Kerr modes with hopping on an infinite chain of corner-sharing squares

The a are boson annihilation operators, with no limit on the numbers n = a†a. H is the sum of h over all shifts of the site numbers by multiples of 3. Enclose the ground-state energy per cell, e₀, for
  (a) h = 6a₁†a₁ + 6a₂†a₂ + 6a₃†a₃ + 2a₁†²a₁² + a₂†²a₂² + 2a₃†²a₃² − (6a₂†a₁ + 3a₃†a₁ + 6a₁² + a₄†a₂ + 4a₂² + a₄†a₃ + 4a₃² + h.c.)
  (b) h = 2a₁†a₁ − 2a₂†a₂ + 6a₃†a₃ + a₁†²a₁² + a₂†²a₂² + 3a₃†²a₃² − (a₂†a₁ + 4a₃†a₁ + 4a₁² + a₄†a₂ + a₄†a₃ + 2a₃² + h.c.)
  (c) h = a₁†a₁ + a₂†a₂ + a₃†a₃ + 2a₁†²a₁² + a₂†²a₂² + a₃†²a₃² − (6a₂†a₁ + 6a₃†a₁ + 8a₁² + 2a₄†a₂ + 2a₂² + 2a₄†a₃ + 2a₃² + h.c.)
  (d) h = 6a₁†a₁ − 2a₂†a₂ − 2a₃†a₃ + 3a₁†²a₁² + 3a₂†²a₂² + 3a₃†²a₃² − (6a₂†a₁ + 6a₃†a₁ + 12a₁² + 6a₄†a₂ + 6a₂² + 6a₄†a₃ + 6a₃² + h.c.)

Bounds are rounded outwards (lower ones down, upper ones up). Percentages come from the rounded numbers as printed.

(a) With |A|² = A†A, put each term that changes the n's into a square:
  6|a₁ − a₂|² = 6a₁†a₁ + 6a₂†a₂ − (6a₂†a₁ + h.c.)
  (1/2)|2a₁ − 3a₃|² = 2a₁†a₁ + (9/2)a₃†a₃ − (3a₃†a₁ + h.c.)
  |a₂ − a₄|² = a₂†a₂ + a₄†a₄ − (a₄†a₂ + h.c.)
  (1/6)|3a₃ − 2a₄|² = (3/2)a₃†a₃ + (2/3)a₄†a₄ − (a₄†a₃ + h.c.)
  (3/2)|−4 + a₁²|² = 24 + (3/2)a₁†²a₁² − (6a₁² + h.c.)
  (2/9)|−9 + 2a₂²|² = 18 + (8/9)a₂†²a₂² − (4a₂² + h.c.)
  2|−2 + a₃²|² = 8 + 2a₃†²a₃² − (4a₃² + h.c.)
Since a†²a² = n(n − 1), what is left, up to shifts, is −50 and a function of each whole number n:
  (1/2)n₁(n₁ − 1) − (11/3)n₁ ≥ −26/3, at n₁ = 4
  (1/9)n₂(n₂ − 1) − n₂ ≥ −25/9, at n₂ = 5
  nothing on site 3
The squares are nonnegative, so adding all this gives e₀ ≥ −553/9 ≥ −61.4445.

For an upper bound, take coherent states with α = (2, 2, 1.5) in every cell, which replace each a and a† by its α. Then ⟨h⟩ = 6·4 + 6·4 + 6·2.25 + 2·16 + 16 + 2·5.0625 − 12·4 − 6·3 − 12·4 − 2·4 − 8·4 − 2·3 − 8·2.25 = −58.375.

Hence −61.4445 ≤ e₀ ≤ −58.375, a gap of 5.3% of the trial energy's depth below the vacuum (at 0).

(b) Take
  (1/6)|2a₁ − 3a₂|² = (2/3)a₁†a₁ + (3/2)a₂†a₂ − (a₂†a₁ + h.c.)
  (1/7)|4a₁ − 7a₃|² = (16/7)a₁†a₁ + 7a₃†a₃ − (4a₃†a₁ + h.c.)
  (1/6)|3a₂ − 2a₄|² = (3/2)a₂†a₂ + (2/3)a₄†a₄ − (a₄†a₂ + h.c.)
  (1/2)|2a₃ − a₄|² = 2a₃†a₃ + (1/2)a₄†a₄ − (a₄†a₃ + h.c.)
  (4/5)|−5 + a₁²|² = 20 + (4/5)a₁†²a₁² − (4a₁² + h.c.)
  (1/6)|−4 + 3a₃²|² = 8/3 + (3/2)a₃†²a₃² − (2a₃² + h.c.)
What is left, up to shifts, is −68/3 and
  (1/5)n₁(n₁ − 1) − (89/42)n₁ ≥ −47/7, at n₁ = 6
  n₂(n₂ − 1) − 5n₂ ≥ −9, at n₂ = 3
  (3/2)n₃(n₃ − 1) − 3n₃ ≥ −3, at n₃ = 1
So e₀ ≥ −869/21 ≥ −41.3810.

For an upper bound, take coherent states with α = (2.2, 1.6, 1.2) in every cell. Then ⟨h⟩ = 2·4.84 − 2·2.56 + 6·1.44 + 23.4256 + 6.5536 + 3·2.0736 − 2·3.52 − 8·2.64 − 8·4.84 − 2·3.52 − 2·2.64 − 4·1.44 = −35.56.

Hence −41.3810 ≤ e₀ ≤ −35.56, a gap of 16% of the trial energy's depth below the vacuum (at 0).

(c) Take
  6|a₁ − a₂|² = 6a₁†a₁ + 6a₂†a₂ − (6a₂†a₁ + h.c.)
  6|a₁ − a₃|² = 6a₁†a₁ + 6a₃†a₃ − (6a₃†a₁ + h.c.)
  2|a₂ − a₄|² = 2a₂†a₂ + 2a₄†a₄ − (2a₄†a₂ + h.c.)
  2|a₃ − a₄|² = 2a₃†a₃ + 2a₄†a₄ − (2a₄†a₃ + h.c.)
  |−8 + a₁²|² = 64 + a₁†²a₁² − (8a₁² + h.c.)
  (2/5)|−5 + a₂²|² = 10 + (2/5)a₂†²a₂² − (2a₂² + h.c.)
  (2/5)|−5 + a₃²|² = 10 + (2/5)a₃†²a₃² − (2a₃² + h.c.)
What is left, up to shifts, is −84 and
  n₁(n₁ − 1) − 15n₁ ≥ −64, at n₁ = 8
  (3/5)n₂(n₂ − 1) − 7n₂ ≥ −24, at n₂ = 6
  (3/5)n₃(n₃ − 1) − 7n₃ ≥ −24, at n₃ = 6
So e₀ ≥ −196.

For an upper bound, take coherent states with α = (2.8, 2.4, 2.4) in every cell. Then ⟨h⟩ = 7.84 + 5.76 + 5.76 + 2·61.4656 + 33.1776 + 33.1776 − 12·6.72 − 12·6.72 − 16·7.84 − 4·6.72 − 4·5.76 − 4·6.72 − 4·5.76 = −177.9136.

Hence −196 ≤ e₀ ≤ −177.9136, a gap of 10% of the trial energy's depth below the vacuum (at 0).

(d) Take
  (1/2)|3a₁ − 4a₂|² = (9/2)a₁†a₁ + 8a₂†a₂ − (6a₂†a₁ + h.c.)
  6|a₁ − a₃|² = 6a₁†a₁ + 6a₃†a₃ − (6a₃†a₁ + h.c.)
  (1/2)|4a₂ − 3a₄|² = 8a₂†a₂ + (9/2)a₄†a₄ − (6a₄†a₂ + h.c.)
  (1/2)|4a₃ − 3a₄|² = 8a₃†a₃ + (9/2)a₄†a₄ − (6a₄†a₃ + h.c.)
  2|−6 + a₁²|² = 72 + 2a₁†²a₁² − (12a₁² + h.c.)
  (6/5)|−5 + a₂²|² = 30 + (6/5)a₂†²a₂² − (6a₂² + h.c.)
  (6/5)|−5 + a₃²|² = 30 + (6/5)a₃†²a₃² − (6a₃² + h.c.)
What is left, up to shifts, is −132 and
  n₁(n₁ − 1) − (27/2)n₁ ≥ −105/2, at n₁ = 7
  (9/5)n₂(n₂ − 1) − 18n₂ ≥ −54, at n₂ = 5
  (9/5)n₃(n₃ − 1) − 16n₃ ≥ −44, at n₃ = 5
So e₀ ≥ −565/2 = −282.5.

For an upper bound, take coherent states with α = (2.5, 2, 2) in every cell. Then ⟨h⟩ = 6·6.25 − 2·4 − 2·4 + 3·39.0625 + 3·16 + 3·16 − 12·5 − 12·5 − 24·6.25 − 12·5 − 12·4 − 12·5 − 12·4 = −251.3125.

Hence −282.5 ≤ e₀ ≤ −251.3125, a gap of 12% of the trial energy's depth below the vacuum (at 0).